Raising a lower bound one operator at a time: 5 electrons in 4 orbitals of the radical cation of azomethane

C₂H₆N₂⁺, the radical cation of azomethane (SMILES C/N=N/C, with its heavy atoms numbered from the left). Bond lengths in Å: C1–N2 1.38; N2–N3 1.18. We keep 5 electrons in 4 localized ROHF/6-31G orbitals of the doublet, and freeze the other 26. Filled in the mean field: 1 = σ(C1–N2), 2 = π(N2–N3). Half filled: 3 = π*(N2–N3). Empty: 4 = σ*(C1–N2).

Let a_p and b_p remove an up and a down electron from orbital p, and E_pq = a_p†a_q + b_p†b_q. Then H = Σ h_pq E_pq + ½ Σ (pq|rs) (E_pq E_rs − δ_qr E_ps) is defined by these rounded integrals, with h_pq = h_qp and (pq|rs) = (qp|rs) = (rs|pq). Any others are set to zero. That can drop small repulsion integrals, apart from their mean field, which we add to h. With that and the rounding, this H is only a model of the active space. Energies are in millihartree.
h11 = −3338, h22 = −2742, h33 = −2390, h44 = −1939, h12 = −46, h13 = 34, h14 = 348, h23 = −258, h24 = 94, h34 = 38
(11|11) = 778, (11|22) = 450, (11|33) = 449, (11|44) = 663, (22|22) = 550, (22|33) = 517, (22|44) = 393, (33|33) = 503, (33|44) = 391, (44|44) = 663
(12|12) = 36, (13|13) = 47, (14|14) = 143, (23|23) = 177, (24|24) = 21, (34|34) = 25
(11|12) = 28, (11|13) = 9, (11|14) = −104, (11|23) = 148, (11|24) = −15, (11|34) = 16, (22|12) = −15, (22|13) = −18, (22|14) = −85, (22|24) = −27, (22|34) = −35, (33|12) = −18, (33|13) = −22, (33|14) = −82, (33|24) = −18, (33|34) = −27, (44|12) = 42, (44|13) = 34, (44|14) = −16, (44|23) = 112, (44|24) = −5, (44|34) = 27
(12|13) = 39, (12|14) = 12, (12|23) = −15, (12|24) = −5, (12|34) = −5, (13|14) = 23, (13|23) = −31, (13|24) = −3, (13|34) = −7, (14|23) = −40, (14|24) = 33, (14|34) = 33, (23|24) = −22, (23|34) = 12, (24|34) = 18

E₀ is the lowest energy of this finite-basis H for N↑ = 3 up and N↓ = 2 down electrons. Write u_p = a_p†a_p and d_p = b_p†b_p for the occupations. ⟨H⟩ is linear in the moments, the expectation values of normal-ordered products, which make up the reduced density matrices (RDMs). As H is real, we can take the state to be real, so that a product and its adjoint have the same moment. Minimizing ⟨H⟩ over all values of the moments that meet a chosen set of necessary conditions is a semidefinite program, and gives a lower bound (the variational 2-RDM method, or bootstrap).

The N-representability conditions that we impose are:
- Sum rules: ⟨(N↑ − 3)X⟩ = ⟨(N↓ − 2)X⟩ = 0, where X is 1, a_p†a_q or b_p†b_q.
- Box bounds: a product of occupations has a moment between 0 and 1, and any other moment is within ±0.5.
- ⟨A†A⟩ ≥ 0 for each single operator A that is a product of one or two creators or annihilators.
- The square O†O has ⟨O†O⟩ ≥ 0 for every real combination O of the operators in a chosen basis, so that their moment matrix ⟨A†B⟩ is positive semidefinite. It has a block for each way of changing N↑ and N↓: a†a (with b†b and 1), a†b, b†a, aa, ba, bb, a†a†, a†b†, b†b†, a, b, a† and b†. Complete blocks give the P (pair), Q (hole pair) and G (particle–hole) conditions.

This H is small enough to diagonalize, so we do that first. To make a trial state, we take the main kets of the exact lowest state, and optimize and round their amplitudes. This trial state, which we don't normalize, gives an upper bound. In its kets, pq creates the singlet pair a_p†b_q† + a_q†b_p†, pp creates a_p†b_p†, and a lone p creates a_p†.
ψ = 500|11 22 3⟩ − 30|22 44 3⟩ − 11|14 33 2⟩ + 10|22 44 1⟩ − 8|11 33 4⟩ + 7|12 44 3⟩ + 6|22 33 4⟩ + 5|11 34 2⟩ + 5|11 44 2⟩ − 5|11 44 3⟩ − 4|22 34 1⟩ + 3|11 22 4⟩
Its energy is U ≈ −9799.106, and its correlation energy, counted from its first ket, is 13.1. The orbitals hold 1.99, 2.00, 1.00 and 0.01 electrons. By the gap we mean U minus the lower bound, and by a gain or loss a rise or fall of the lower bound. We also solve with complete blocks beforehand, and use that bound and E₀ to judge our progress and decide when to stop.

We start with the operators that come nearest to annihilating ψ, those whose ⟨A†A⟩ in ψ is under 0.7 times its average over all states with this number and spin:
Block a†a: all but the constant, u1, u2, u3, a4†a1, a4†a2, a4†a3, d1, d2, b3†b1, b3†b2, b4†b1 and b4†b2
Block a†b: all but a4†b1 and a4†b2
Block b†a: all but b3†a1, b3†a2, b3†a3, b4†a1, b4†a2 and b4†a3
Block aa: a4a1, a4a2, a4a3
Block ba: all but b1a1, b2a1, b1a2, b2a2, b1a3 and b2a3
Block bb: all but b2b1
Block a†b†: all but a4†b3† and a4†b4†
Block b†b†: all but b3†b4†
Block a: a4
Block b: b3, b4
Block a†: all but a4†
Block b†: b1†, b2†
The bound is then −10232.

At each step we look for single operators or small groups that would rule out the current minimizer, and shortlist them, mainly by cheap estimates that use ψ. We try each candidate by solving again, and keep the one that raises the bound most per operator. Those that we show or work through are picked afterwards: the winner, and a sample that favours large gains and violations. Choices are made before rounding, and ties or very near ties are broken arbitrarily. Gains, losses and computed bounds follow from the rounded gaps, so a very small gain or loss shows as zero. Moments, matrix entries, weights and other diagnostics are each rounded from unrounded values, so they can disagree in the last digits, or show as zero when small. Numbers are computed in floating point unless they are called proved. Proved bounds are rounded outwards, and the windows between them come from the printed numbers, as do percentages. By the minimizer we mean the optimal moments, taken near their analytic centre if they aren't unique.

The dual solution is a certificate: it writes ⟨H⟩ as the bound plus nonnegative terms, such as weighted squares. A term's slack is its value in ψ, so the slacks add up to the gap and show where the bound, or ψ, falls short. In a tight certificate, an operator's square can therefore have a large weight only if the operator nearly annihilates ψ. A certificate's split into squares isn't unique, so squares that we quote in different places can come from different splits. In tables, O combines the new operators, and perhaps some already in the basis, so that its square has a negative average at the minimizer.

Step 1. The gap is 433. We try 48 candidates, and show 9.
Slack in each block or other part of the certificate, leaving out any that rounds to zero: box bounds 422, single operators 5, a†a 2, a†b 1, ba 1, a†b† 2.
Terms with most slack, taking at most one from each block: 286(0.5 + ⟨a1†b1†b4a4⟩) has 126; 80(0.5 − ⟨a1†b2†b3a4⟩) has 38.
The off-diagonal moments that lower the minimizer's energy most, relative to ψ, are ⟨a1†a4⟩ = −0.5 (0.00 in ψ; coefficient 696 in ⟨H⟩, counting every term with this moment), ⟨b2†b3⟩ = 0.5 (0.00 in ψ; coefficient −516 in ⟨H⟩), ⟨a1†b1†b4a4⟩ = −0.5 (−0.06 in ψ; coefficient 286 in ⟨H⟩) and ⟨u1b1†b4⟩ = 0.5 (0.01 in ψ; coefficient −208 in ⟨H⟩).
add | O | ⟨O†O⟩ | in ψ | gain
u2 | a1†a4 − a2†a4 + 0.7 u2 | −0.91 | 0.49 | 21
b4†b1 | a1†a4 + a2†a4 + 0.7 b4†b1 | −0.91 | 0.39 | 231
a4†b1 | a4†b1 − 0.8 a1†b3 − 0.8 a1†b4 + 0.8 a2†b3 + 0.8 a3†b3 | −2.2 | 0.87 | 243
a4†b2 | a4†b2 + 0.8 a1†b3 − 0.8 a1†b4 − 0.8 a2†b4 − 0.8 a3†b4 | −2.2 | 0.91 | 161
b3†a1 | b1†a4 − b2†a1 − 0.7 b3†a1 | −0.91 | 0.47 | 66
b4†a1 | b1†a1 − b1†a4 + 0.7 b4†a1 | −0.91 | 0.40 | 169
a4†b4† | a4†b4† + 0.8 a1†b1† + 0.8 a1†b2† + 0.8 a2†b2† + 0.8 a3†b1† | −2.2 | 0.84 | 287
b1 | b4 − 0.4 b1 | −0.24 | 0.16 | 3
b2 | b3 − 0.4 b2 | −0.24 | 0.16 | 8
We keep a4†b4†, which puts a pair into σ*(C1–N2). To see why a1†b1† and a4†b4† go together, note that a1†b1†|22 44 3⟩ = a4†b4†|11 22 3⟩. These kets have amplitudes −30 and 500 in ψ, so they cancel in a1†b1† + 0.06 a4†b4†. Its square averages to 0.00014 in ψ, against 0.0037 for a1†b1† alone. The new certificate has a4†b4† in the square of a1†b1† + 0.23 a1†b2† + 0.23 a2†b1† + 0.1 a4†b4† + …, with weight 1481, and its cross terms with a4†b4† supply all of the coefficient 286 of ⟨a1†b1†b4a4⟩ in ⟨H⟩.

Step 2. The gap is 145.7. We try 34 candidates, and show 12.
Slack by part: box bounds 140, a†a 1, a†b 2, a†b† 3.
(a) The minimizer has ⟨a3†b2†b3a4⟩ = −0.5 (−0.01 in ψ; coefficient 24 in ⟨H⟩), ⟨a2†b2†b3a4⟩ = 0.5 (0.02 in ψ; coefficient −44 in ⟨H⟩), ⟨u4⟩ = 0.01, ⟨d2⟩ = 1.00, ⟨u2u4⟩ = 0.01, ⟨u3u4⟩ = 0.01, ⟨d2d3⟩ = 0.01 and ⟨u4a2†a3⟩ = 0.00. For O = a2†a4 − a3†a4 − 0.7 b3†b2,
⟨O†O⟩ = [⟨u4⟩ − ⟨u2u4⟩] + [⟨u4⟩ − ⟨u3u4⟩] + 0.49[⟨d2⟩ − ⟨d2d3⟩] + 2⟨u4a2†a3⟩ − 1.4⟨a2†b2†b3a4⟩ + 1.4⟨a3†b2†b3a4⟩ = 0.00 + 0.00 + 0.49 + 0.00 − 0.70 − 0.70 = −0.91, against 0.45 in ψ.
Adding b3†b2 would constrain ⟨a1†b2†b3a4⟩, ⟨b1†b2†b4b3⟩, ⟨a2†b2†b3a4⟩ and ⟨a3†b2†b3a4⟩, whose box-bound terms have slack 38 + 35 + 21 + 12 = 106. It gains 104.6.
(b) The minimizer has ⟨a3†b2†b3a4⟩ = −0.5 (−0.01 in ψ; coefficient 24 in ⟨H⟩) and ⟨a2†b2†b3a4⟩ = 0.5 (0.02 in ψ; coefficient −44 in ⟨H⟩). For A = a2†b2†, B = a3†b2† and C = a4†b3†,
⟨A†A⟩ = 1 − ⟨u2⟩ − ⟨d2⟩ + ⟨u2d2⟩ = 0.00
⟨A†B⟩ = −⟨a2†a3⟩ + ⟨d2a2†a3⟩ = 0.00, ⟨B†B⟩ = 1 − ⟨u3⟩ − ⟨d2⟩ + ⟨u3d2⟩ = 0.00
⟨A†C⟩ = ⟨a2†b2†b3a4⟩ = 0.5, ⟨B†C⟩ = ⟨a3†b2†b3a4⟩ = −0.5, ⟨C†C⟩ = 1 − ⟨u4⟩ − ⟨d3⟩ + ⟨u4d3⟩ = 0.99
So O = A − B − 0.7C has ⟨O†O⟩ = −0.91, against 0.45 in ψ.
Adding a4†b3† would constrain ⟨a1†b2†b3a4⟩, ⟨a1†b1†b3a4⟩, ⟨a2†b2†b3a4⟩, ⟨a3†b2†b3a4⟩ and 2 more, whose box-bound terms have slack 38 + 22 + 21 + 12 + 10 = 103. It gains 105.4.
(c) The minimizer has ⟨a1†b1†b3a4⟩ = −0.5 (−0.01 in ψ; coefficient 46 in ⟨H⟩), ⟨u1d1⟩ = 0.99 and ⟨u4d3⟩ = 0.01. For O = b3a4 + 0.4 b1a1,
⟨O†O⟩ = ⟨u4d3⟩ + 0.16⟨u1d1⟩ + 0.8⟨a1†b1†b3a4⟩ = 0.01 + 0.16 − 0.40 = −0.23, against 0.15 in ψ.
Adding b1a1 would constrain ⟨a1†b1†b3a4⟩, whose box-bound term has slack 22. It gains 22.9.
Gains from other candidates: the constant → 1.1; a4†a3 → 18.0; d2 → 1.1; b3†b1 → 66.4; a4†b2 → 68.1; b3†a3 → 19.5; b2a1 → 33.6; b2a2 → 19.2; b3† → 0.9.
We keep a4†b3†, which puts a pair into π*(N2–N3) and σ*(C1–N2).

Step 3. The gap is 40.3. We try 27 candidates, and show 8.
Slack by part: box bounds 35.4, a†a 0.5, a†b 1.0, a†b† 3.4.
Terms with most slack: 74(0.5 + ⟨b1†b2†b4b3⟩) has 35.
(a) The minimizer has ⟨b1†b2†b4b3⟩ = −0.5 (−0.02 in ψ; coefficient 74 in ⟨H⟩), ⟨d2⟩ = 1.00, ⟨d3⟩ = 0.01, ⟨d1d3⟩ = 0.00 and ⟨d2d4⟩ = 0.00. For O = b1†b3 + 0.4 b4†b2,
⟨O†O⟩ = [⟨d3⟩ − ⟨d1d3⟩] + 0.16[⟨d2⟩ − ⟨d2d4⟩] + 0.8⟨b1†b2†b4b3⟩ = 0.01 + 0.16 − 0.40 = −0.23, against 0.14 in ψ.
Adding b4†b2 would constrain ⟨b1†b2†b4b3⟩, whose box-bound term has slack 35.4. It gains 30.7.
(b) The minimizer has ⟨d1⟩ = 0.99, ⟨d1d4⟩ = 0.00 and ⟨d2d3⟩ = 0.00. For O = b2†b3 − 0.4 b4†b1,
⟨O†O⟩ = [⟨d3⟩ − ⟨d2d3⟩] + 0.16[⟨d1⟩ − ⟨d1d4⟩] + 0.8⟨b1†b2†b4b3⟩ = 0.01 + 0.16 − 0.40 = −0.23, against 0.14 in ψ.
Adding b4†b1 would constrain ⟨b1†b2†b4b3⟩, whose box-bound term has slack 35.4. It gains 34.0.
(c) The minimizer has ⟨d1d2⟩ = 0.99 and ⟨d3d4⟩ = 0.00. For O = b4b3 + 0.4 b2b1,
⟨O†O⟩ = ⟨d3d4⟩ + 0.16⟨d1d2⟩ + 0.8⟨b1†b2†b4b3⟩ = 0.00 + 0.16 − 0.40 = −0.24, against 0.14 in ψ.
Adding b2b1 would constrain ⟨b1†b2†b4b3⟩, whose box-bound term has slack 35.4. It gains 31.8.
Gains from other candidates: a4†a1 → 1.0; b3†b1 → 31.9; b3†b2 → 33.9; a4†b1 → 0.8; b3†b4† → 31.8.
We keep b4†b1, which moves an electron from σ(C1–N2) to σ*(C1–N2). Note that a1†a4|22 44 3⟩ = b4†b1|11 22 3⟩. These kets have amplitudes −30 and 500 in ψ, so they cancel in a1†a4 + 0.06 b4†b1. Its square averages to 0.00082 in ψ, against 0.0044 for a1†a4 alone. The new certificate has b4†b1 in the square of a1†a4 − 0.73 b2†b3 + 0.21 a2†a4 + 0.15 b4†b1 + …, with weight 347, and its cross terms with b4†b1 supply all of the coefficient 74 of ⟨b1†b2†b4b3⟩ in ⟨H⟩.

If a square averages to −v at the minimizer, forcing it up to zero should raise the bound by about kv²/2, where k is its stiffness. A new operator often gains more than that, since it allows other squares too. One extra solve gives the stiffness of every square: 1/k = gᵀ(∇²Φ)⁻¹g, where g is the gradient of that average with respect to the independent moments, and Φ = −μ Σ log det is the interior-point solver's barrier, summed over the blocks and scalar inequalities, at the central path's point with μ = gap/200. These estimates can be a poor guide, so we leave them out at steps where box bounds account for much of the gap, and out of a step's table, or its set of worked examples, if that has an estimate far above the gap.

Step 4. The gap is 6.26. We try 25 candidates, and show 11.
(a) The minimizer has ⟨b1†b2†b4b3⟩ = −0.090 (−0.02 in ψ; coefficient 74 in ⟨H⟩), ⟨d1d2⟩ = 0.98 and ⟨d3d4⟩ = 0.001. For O = b4b3 + 0.1 b2b1,
⟨O†O⟩ = ⟨d3d4⟩ + 0.01⟨d1d2⟩ + 0.2⟨b1†b2†b4b3⟩ = 0.0010 + 0.0098 − 0.0180 = −0.0072, against 0.0060 in ψ.
Adding b2b1 would give the enlarged matrix the lowest eigenvalue −0.010, whose eigenvector's square has stiffness 11000, which suggests a gain of 0.55. It gains 0.54.
(b) The minimizer has ⟨b1†b2†b4b3⟩ = −0.09 (−0.02 in ψ; coefficient 74 in ⟨H⟩). For A = b1†b4, B = a1†a4 and C = b3†b2,
⟨A†A⟩ = ⟨d4⟩ − ⟨d1d4⟩ = 0.004
⟨A†B⟩ = ⟨a1†b4†b1a4⟩ = 0.000, ⟨B†B⟩ = ⟨u4⟩ − ⟨u1u4⟩ = 0.007
⟨A†C⟩ = −⟨b1†b2†b4b3⟩ = 0.090, ⟨B†C⟩ = ⟨a1†b2†b3a4⟩ = 0.05, ⟨C†C⟩ = ⟨d2⟩ − ⟨d2d3⟩ = 0.98
So O = A + 0.5B − 0.1C has ⟨O†O⟩ = −0.0075, against 0.010 in ψ.
Adding b3†b2 would give eigenvalue −0.011 and stiffness 14000, so we expect 0.85. It gains 2.38.
Gains from other candidates: the constant → 0.07; u3 → 0.07; d1 → 0.08; b4†b2 → 1.14; a4†b1 → 0.45; b2a2 → 0.07; a1†a2†, a1†a4† and a2†a3† → 0.01; a1†a4†, a2†a3† and a3†a4† → 0.01; b3†b4† → 0.54.
We keep b3†b2, which moves an electron from π(N2–N3) to π*(N2–N3).

Step 5. The gap is 3.88. We try 25 candidates, and show 8.
Slack by part: a†a 1.94, a†b 0.32, bb 0.06, a†b† 1.50, b†b† 0.06.
(a) The minimizer has ⟨u4d4⟩ = 0.0020 (0.0046 in ψ), ⟨a1†b1†b4a4⟩ = −0.070 (−0.060 in ψ; coefficient 286 in ⟨H⟩) and ⟨u1d1⟩ = 0.99. For O = b4a4 + 0.07 b1a1,
⟨O†O⟩ = ⟨u4d4⟩ + 0.0049⟨u1d1⟩ + 0.14⟨a1†b1†b4a4⟩ = 0.0020 + 0.0049 − 0.0098 = −0.0029, against 0.0011 in ψ.
Adding b1a1 would give eigenvalue −0.0033 and stiffness 96000, so we expect 0.52. It gains 0.57.
(b) The minimizer has ⟨a1†b2†b4a4⟩ = −0.036 (−0.014 in ψ; coefficient 66 in ⟨H⟩), ⟨u1d4⟩ = 0.0005 (0.0014 in ψ), ⟨u1d2⟩ = 0.99, ⟨u1b2†b4⟩ = −0.016 and ⟨d4a1†a4⟩ = −0.00052. For O = b4a1 + 0.8 b4a4 + 0.05 b2a1,
⟨O†O⟩ = ⟨u1d4⟩ + 0.64⟨u4d4⟩ + 0.0025⟨u1d2⟩ + 1.6⟨d4a1†a4⟩ + 0.1⟨u1b2†b4⟩ + 0.08⟨a1†b2†b4a4⟩ = 0.00050 + 0.00128 + 0.00248 − 0.00083 − 0.00160 − 0.00288 = −0.00105, against 0.0042 in ψ.
Adding b2a1 would give eigenvalue −0.00093 and stiffness 120000, so we expect 0.05. It gains 0.12.
(c) The minimizer has ⟨d4⟩ = 0.0023 (0.0052 in ψ) and ⟨a1†b2†b4a4⟩ = −0.036 (−0.014 in ψ; coefficient 66 in ⟨H⟩). For A = b1†b4, B = b2†b4 and C = a4†a1,
⟨A†A⟩ = ⟨d4⟩ − ⟨d1d4⟩ = 0.0022
⟨A†B⟩ = −⟨d4b1†b2⟩ = 0.0001, ⟨B†B⟩ = ⟨d4⟩ − ⟨d2d4⟩ = 0.000
⟨A†C⟩ = ⟨a1†b1†b4a4⟩ = −0.070, ⟨B†C⟩ = ⟨a1†b2†b4a4⟩ = −0.036, ⟨C†C⟩ = ⟨u1⟩ − ⟨u1u4⟩ = 0.99
So O = A + 0.7B + 0.1C has ⟨O†O⟩ = −0.0068, against 0.0028 in ψ.
Adding a4†a1 would give eigenvalue −0.0062 and stiffness 76000, so we expect 1.5. It gains 2.22.
Gains from other candidates: d1 → 0.03; d2 → 0.03; a4†b1 → 0.99; a4†b2 → 0.33; b2b1 → 0.06.
We keep a4†a1, which moves an electron from σ(C1–N2) to σ*(C1–N2). Note that b1†b4|22 44 3⟩ = a4†a1|11 22 3⟩. These kets have amplitudes −30 and 500 in ψ, so they cancel in b1†b4 + 0.06 a4†a1. Its square averages to 0.0011 in ψ, against 0.0047 for b1†b4 alone.

Step 6. The gap is 1.662. We try 22 candidates, and show 11.
(a) The minimizer has ⟨u1u4⟩ = 0.0022 (0.0012 in ψ) and ⟨a1†b2†b4a4⟩ = −0.024 (−0.014 in ψ; coefficient 66 in ⟨H⟩). For A = a1†a4, B = b4†b1, C = b3†b2 and D = b4†b2,
⟨A†A⟩ = ⟨u4⟩ − ⟨u1u4⟩ = 0.00460
⟨A†B⟩ = ⟨a1†b1†b4a4⟩ = −0.0590, ⟨B†B⟩ = ⟨d1⟩ − ⟨d1d4⟩ = 0.994
⟨A†C⟩ = ⟨a1†b2†b3a4⟩ = 0.0280, ⟨B†C⟩ = −⟨b1†b3†b4b2⟩ = −0.002, ⟨C†C⟩ = ⟨d2⟩ − ⟨d2d3⟩ = 1.00
⟨A†D⟩ = ⟨a1†b2†b4a4⟩ = −0.0235, ⟨B†D⟩ = ⟨b1†b2⟩ − ⟨d4b1†b2⟩ = 0.000, ⟨C†D⟩ = −⟨d2b3†b4⟩ = 0.00, ⟨D†D⟩ = ⟨d2⟩ − ⟨d2d4⟩ = 0.99
So O = A + 0.06B − 0.03C + 0.02D has ⟨O†O⟩ = −0.00022, against 0.00026 in ψ.
Adding b4†b2 would give eigenvalue −0.0013 and stiffness 230000, so we expect 0.19. It gains 0.436.
(b) The minimizer has ⟨a1†b2†b4a4⟩ = −0.024 (−0.014 in ψ; coefficient 66 in ⟨H⟩) and ⟨b1†b2†b4b3⟩ = −0.026 (−0.022 in ψ; coefficient 74 in ⟨H⟩). For A = b2†b4, B = b3†b1 and C = a4†a1,
⟨A†A⟩ = ⟨d4⟩ − ⟨d2d4⟩ = 0.00086
⟨A†B⟩ = ⟨b1†b2†b4b3⟩ = −0.0261, ⟨B†B⟩ = ⟨d1⟩ − ⟨d1d3⟩ = 0.99
⟨A†C⟩ = ⟨a1†b2†b4a4⟩ = −0.024, ⟨B†C⟩ = ⟨a1†b3†b1a4⟩ = 0.00, ⟨C†C⟩ = ⟨u1⟩ − ⟨u1u4⟩ = 0.99
So O = A + 0.03B + 0.02C has ⟨O†O⟩ = −0.00038, against 0.00040 in ψ.
Adding b3†b1 would give eigenvalue −0.0010 and stiffness 300000, so we expect 0.15. It gains 0.437.
Gains from other candidates: the constant → 0.101; a4†a2 → 0.362; a4†a2 and a4†a3 → 0.703; a4†b1 → 0.122; a4†b1 and a4†b2 → 0.503; a4†b2 → 0.117; b1a1 → 0.014; b2b1 → 0.145; b3†b4† → 0.145.
We keep b3†b1, which moves an electron from σ(C1–N2) to π*(N2–N3).

Step 7. The gap is 1.225. We try 22 candidates, and show 10.
(a) The minimizer has ⟨d4⟩ = 0.0048 (0.0052 in ψ) and ⟨u1d4⟩ = 0.0019 (0.0014 in ψ). For A = a1†b4, B = a4†b1 and C = a4†b2,
⟨A†A⟩ = ⟨d4⟩ − ⟨u1d4⟩ = 0.0029
⟨A†B⟩ = −⟨a1†b1†b4a4⟩ = 0.060, ⟨B†B⟩ = ⟨d1⟩ − ⟨u4d1⟩ = 0.99
⟨A†C⟩ = −⟨a1†b2†b4a4⟩ = 0.021, ⟨B†C⟩ = ⟨b1†b2⟩ − ⟨u4b1†b2⟩ = 0.00, ⟨C†C⟩ = ⟨d2⟩ − ⟨u4d2⟩ = 0.99
So O = A − 0.06B − 0.02C has ⟨O†O⟩ = −0.0012, against 0.00004 in ψ.
Adding a4†b1 and a4†b2 would give eigenvalue −0.0022 and stiffness 100000, so we expect 0.24. They gain 0.446, and separately they gain 0.158 and 0.079.
(b) The minimizer has ⟨d4⟩ = 0.0048 (0.0052 in ψ) and ⟨a2†b2†b4a4⟩ = −0.017 (−0.010 in ψ; coefficient 42 in ⟨H⟩). For A = a2†b4, B = a4†b4 and C = a4†b2,
⟨A†A⟩ = ⟨d4⟩ − ⟨u2d4⟩ = 0.00038
⟨A†B⟩ = −⟨d4a2†a4⟩ = 0.00026, ⟨B†B⟩ = ⟨d4⟩ − ⟨u4d4⟩ = 0.0010
⟨A†C⟩ = −⟨a2†b2†b4a4⟩ = 0.0171, ⟨B†C⟩ = ⟨b2†b4⟩ − ⟨u4b2†b4⟩ = −0.019, ⟨C†C⟩ = ⟨d2⟩ − ⟨u4d2⟩ = 0.99
So O = A − 0.6B − 0.03C has ⟨O†O⟩ = −0.00039, against 0.00045 in ψ.
Adding a4†b2 would give eigenvalue −0.00070 and stiffness 150000, so we expect 0.037. It gains 0.079.
(c) The minimizer has ⟨d4⟩ = 0.0048 (0.0052 in ψ) and ⟨u1d4⟩ = 0.0019 (0.0014 in ψ). For A = a1†b4 and B = a4†b1,
⟨A†A⟩ = ⟨d4⟩ − ⟨u1d4⟩ = 0.0029
⟨A†B⟩ = −⟨a1†b1†b4a4⟩ = 0.0599, ⟨B†B⟩ = ⟨d1⟩ − ⟨u4d1⟩ = 0.99
So O = A − 0.06B has ⟨O†O⟩ = −0.00072, against 0.00020 in ψ.
Adding a4†b1 would give eigenvalue −0.0014 and stiffness 89000, so we expect 0.087. It gains 0.158.
Gains from other candidates: u3 → 0.100; a4†a2 → 0.352; a4†a3 → 0.310; d1 → 0.101; b4†b2 → 0.349; b2a1 → 0.003; b3†b4† → 0.100.
We keep a4†a2, which moves an electron from π(N2–N3) to σ*(C1–N2).

Step 8. The gap is 0.873. We try 22 candidates, and show 8.
Slack by part: a†a 0.54, a†b 0.08, bb 0.03, a†b† 0.18, b†b† 0.04.
Terms with most slack: the square of b1†b4 + 0.9 a1†a4 + 0.45 b2†b4 + 0.32 b2†b1 + … with weight 425 has 0.39; the square of a3†b1† + 0.53 a4†b1† + 0.46 a1†b2† + 0.46 a2†b1† + … with weight 408 has 0.11.
(a) The minimizer has ⟨a3†b1†b4a4⟩ = −0.028 (−0.020 in ψ; coefficient 66 in ⟨H⟩). For A = b1†b4, B = a4†a1, C = a4†a3 and D = b3†b2,
⟨A†A⟩ = ⟨d4⟩ − ⟨d1d4⟩ = 0.00454
⟨A†B⟩ = ⟨a1†b1†b4a4⟩ = −0.0603, ⟨B†B⟩ = ⟨u1⟩ − ⟨u1u4⟩ = 0.994
⟨A†C⟩ = ⟨a3†b1†b4a4⟩ = −0.0276, ⟨B†C⟩ = ⟨a1†a3⟩ − ⟨u4a1†a3⟩ = 0.000, ⟨C†C⟩ = ⟨u3⟩ − ⟨u3u4⟩ = 0.99
⟨A†D⟩ = −⟨b1†b2†b4b3⟩ = 0.0207, ⟨B†D⟩ = ⟨a1†b3†b2a4⟩ = −0.001, ⟨C†D⟩ = ⟨a3†b3†b2a4⟩ = 0.00, ⟨D†D⟩ = ⟨d2⟩ − ⟨d2d3⟩ = 1.00
So O = A + 0.06B + 0.03C − 0.02D has ⟨O†O⟩ = −0.00031, against 0.00037 in ψ.
Adding a4†a3 would give eigenvalue −0.00083 and stiffness 500000, so we expect 0.17. It gains 0.334.
(b) The minimizer has ⟨u1d4⟩ = 0.0018 (0.0014 in ψ) and ⟨a1†b2†b4a4⟩ = −0.020 (−0.014 in ψ; coefficient 66 in ⟨H⟩). For A = a1†b4, B = a4†b1 and C = a4†b2,
⟨A†A⟩ = ⟨d4⟩ − ⟨u1d4⟩ = 0.0032
⟨A†B⟩ = −⟨a1†b1†b4a4⟩ = 0.0603, ⟨B†B⟩ = ⟨d1⟩ − ⟨u4d1⟩ = 0.99
⟨A†C⟩ = −⟨a1†b2†b4a4⟩ = 0.020, ⟨B†C⟩ = ⟨b1†b2⟩ − ⟨u4b1†b2⟩ = 0.00, ⟨C†C⟩ = ⟨d2⟩ − ⟨u4d2⟩ = 0.99
So O = A − 0.06B − 0.02C has ⟨O†O⟩ = −0.00088, against 0.000036 in ψ.
Adding a4†b1 and a4†b2 would give eigenvalue −0.0015 and stiffness 110000, so we expect 0.12. They gain 0.273, and separately they gain 0.088 and 0.041.
Gains from other candidates: the constant → 0.073; b4†b2 → 0.244; a4†b1 → 0.088; b1a1 and b2a1 → 0.022; b2b1 → 0.072; a1†a4†, a2†a4† and a3†a4† → 0.027.
We keep a4†a3, which moves an electron from π*(N2–N3) to σ*(C1–N2).

Step 9. The gap is 0.539. We try 22 candidates.
Slack by part: a†a 0.27, a†b 0.08, bb 0.04, a†b† 0.11, b†b† 0.04.
Terms with most slack: the square of a1†a4 + 0.85 b1†b4 + 0.35 b2†b4 + 0.23 a2†a4 + … with weight 535 has 0.17; the square of a4†b1† − 0.53 a1†b1† + 0.44 a2†b2† + 0.41 a3†b4† + … with weight 308 has 0.06; the square of a1†b1 + 0.99 a3†b1 + 0.91 a2†b2 − 0.61 a4†b3 + … with weight 173 has 0.05.
As a check, we then solve for each operator not yet in block a†a, with these gains: the constant → 0.056; u1 → 0.056; u2 → 0.057; u3 → 0.056; d1 → 0.056; d2 → 0.056; b4†b2 → 0.248.
And for each not yet in block a†b: a4†b1 → 0.027; a4†b2 → 0.030.
And for each not yet in block bb: b2b1 → 0.090.
And for each not yet in block b†b†: b3†b4† → 0.090.
The best of these is also the best of our candidates. We keep b4†b2, which moves an electron from π(N2–N3) to σ*(C1–N2).

With 9 operators added, the bound is −9799.397 and the gap is 0.291. We stop here, because little is left to gain in this way.

To judge what completing one block would gain, we can add up kv²/2 over the negative eigenvectors that it would have at the last minimizer:
block | lowest eigenvalue | Σ kv²/2 | gain
a†a | −0.00063 | 0.080 | 0.142
a†b | −0.00041 | 0.018 | 0.062
b†a | 0 | 0 | 0.000
aa | 0.0006 | 0 | 0.000
ba | −0.00029 | 0.010 | 0.030
bb | −0.00023 | 0.014 | 0.036
a†a† | −0.00011 | 0.004 | 0.013
b†b† | −0.00023 | 0.014 | 0.036
Completing every block, which gives all of P, Q and G, would leave a gap of 0.105. Adding the T1 and T2 conditions as well, ⟨O†O + OO†⟩ ≥ 0 for every cubic O, would leave 0.081.

The sum-of-squares certificate for the conditions that we chose, rounded to rational numbers and verified in exact arithmetic, proves E₀ ≥ −9799.397. These are some of its main squares:
weight | operator | slack
1004 | a1†a4 + 0.18 b1†b4 − 0.11 b2†b3 + 0.07 b2†b4 + … | 0.033
683 | a1†b1† + 0.19 a3†b2† + 0.12 a2†b2† + 0.12 a3†b1† + … | 0.006
578 | a2†b2† + 0.43 a3†b3† − 0.37 a2†b3† − 0.23 a3†b2† + … | 0.010
567 | a3†b1† + 0.34 a2†b1† − 0.17 a2†b3† − 0.16 a2†b4† + … | 0.006
499 | b1†b4 + 0.46 a2†a4 + 0.45 b2†b4 − 0.29 a3†a4 + … | 0.037
187 | a2†a4 + 0.41 a3†a4 − 0.25 b2†b3 + 0.23 b1†b3 + … | 0.005
Since a1†a4 puts an electron into the nearly full σ(C1–N2), it nearly annihilates ψ, and its square averages to only 0.0044 there.

With the trial state, we have proved −9799.397 ≤ E₀ ≤ −9799.105, a window of 0.292, or 2.2% of ψ's correlation energy. Our earlier diagonalization gave E₀ ≈ −9799.187, so the lower bound is off by 0.210 and the upper by 0.082.